7 + 1 + 3 unequal charges on the sphere S³ with the Gaussian core exp(−3r²)

11 classical particles lie on the unit sphere in ℝ⁴: 7 of kind A with charge q = 1, 1 of kind B with charge q = 4 and 3 of kind C with charge q = 6. A pair at chord distance r has the energy qq′ times exp(−3r²). Enclose the lowest total energy E₀.

Bounds are rounded outwards (lower ones down, upper ones up). Unless stated otherwise, gaps come from the printed bounds.

With t = x·y = 1 − r²/2, two unit charges have f(t) = exp(6t − 6). The zonal polynomials of S³ are P₁ = t, P₂ = (4t² − 1)/3, P₃ = 2t³ − t, P₄ = (16t⁴ − 12t² + 1)/5, … By the addition theorem, Σ_ij z_i z_j P_k(t_ij) ≥ 0 for any weights z.

First take z = q. Then any h = Σ c_k P_k ≤ f with c₁, c₂, … ≥ 0 gives E₀ ≥ [841c₀ − 131h(1)]/2, as Σq = 29 and Σq² = 131. That is the Delsarte–Yudin problem for M = 841/131 ≈ 6.42 equal particles. If their low multipoles vanished, a particle's partners would have Σ t^j = M⟨t^j⟩ − 1, with the uniform average ⟨t^j⟩, that is −1, 0.605, −1, … The best h of degree m touches f at the nodes t of their Gauss or Radau rule, with weights w, and proves 65.5 Σ w f. The table uses the unrounded t and w.
m | t (w) | f(t) | lower bound
1 | −0.185 (5.42) | 0.0008193 | 0.290
2 | −1 (0.57), −0.089 (4.85) | 6.144×10⁻⁶, 0.001450 | 0.461

A single h touches f at the same t for all pairs, whatever their charges. Instead give pairs of the kinds a and b their own h_ab = c_ab + Σ G_k[a, b] P_k ≤ f. If the matrices G_k are positive semidefinite, each multipole term T_k = ½ Σ_ij q_i q_j G_k[a_i, a_j] P_k(t_ij) is nonnegative, and E is a constant plus Σ_pairs qq′(f − h_ab) + Σ T_k. A certificate of degree 3, checked in interval arithmetic, is
h_AA = 0.02257 + 0.07426 P₁ + 0.08891 P₂ + 0.05254 P₃
h_AB = 0.013541 + 0.03594 P₁ + 0.03549 P₂ + 0.01449 P₃
h_AC = 0.010815 + 0.02746 P₁ + 0.02547 P₂ + 0.00929 P₃
h_BC = 0.005686 + 0.01329 P₁ + 0.01017 P₂ + 0.00256 P₃
h_CC = 0.004508 + 0.01016 P₁ + 0.0073 P₂ + 0.00165 P₃
The lone B has no pair of its own, and G_k[B, B] = 0.0174, 0.01417, 0.00401. The G_k pass an exact positivity test, with determinants 2.6×10⁻¹², 2.3×10⁻¹³, 5.1×10⁻¹². The constant is qq′c_ab for each pair, less ½q² Σ_k G_k[a, a] for each particle:
E₀ ≥ 21 × 0.02257 + 28 × 0.013541 + 126 × 0.010815 + 72 × 0.005686 + 108 × 0.004508 − 3.5 × 0.21571 − 8 × 0.03558 − 54 × 0.01911 = 1.040499.

Semidefinite programs give the best certificates. The middle columns are the dual optimum's nearest shell with at least 0.05 partners, as t (partners), and are uncertified.
degree | A around A | A around B | A around C | B around C | C around C | lower bound | seconds
1 | 0.018 (6) | −0.078 (7) | −0.118 (7) | −0.214 (1) | −0.254 (2) | 0.363 | 0.08
2 | 0.247 (5.44) | 0.095 (5.24) | 0.036 (5.44) | −0.113 (1) | −0.17 (2) | 0.789 | 0.1
3 | 0.406 (3.02) | 0.16 (5.11) | 0.079 (6.25) | −0.1 (0.9) | −0.162 (1.46) | 1.0420 | 0.2
4 | 0.371 (3.48) | 0.166 (4.62) | 0.098 (5.65) | −0.08 (0.94) | −0.134 (1.52) | 1.0545 | 0.2
7 | 0.371 (3.48) | 0.166 (4.63) | 0.098 (5.65) | −0.08 (0.94) | −0.134 (1.52) | 1.0545 | 0.4
14 | 0.371 (3.48) | 0.166 (4.63) | 0.098 (5.65) | −0.08 (0.94) | −0.134 (1.52) | 1.0545 | 0.6

The best of 800 numerical descents has its nearest pairs in these ranges (up to four in a row).
pairs | t (partners) | energy of all such pairs
A around A | 0.46 to 0.44 (2.29), 0.35 to 0.3 (0.57), 0.1 (0.57), −0.25 (0.57) | 0.34753
A around B | 0.19 (4), −0.68 (1), −0.8 (2) | 0.12535
A around C | 0.16 to 0.04 (4.67), −0.03 (1.33), −0.7 (0.33), −0.8 (0.67) | 0.42159
B around C | −0.04 to −0.07 (1) | 0.12696
C around C | −0.1 (1.33), −0.97 (0.67) | 0.09949
So 1.0545 ≤ E₀ ≤ 1.1210. Relative to the upper bound, the gap is 59% with a single h of degree 2, and with matrices 68% at degree 1, 30% at 2, 7.0% at 3, 5.9% at 4, 5.9% at 7 and 5.9% at 14.

From unrounded values, the last gap comes from f − h on AA pairs (37%), f − h on AC pairs (25%), T₄ (18%), T₂ (8%) and other terms, each no larger (12% in all). In the degree-14 certificate, the top eigenvectors of G₁, G₂, …, times the charges, weight a C 2.2, 1.64, 0.88, −0.46 times as much as an A, against the charge ratio 6.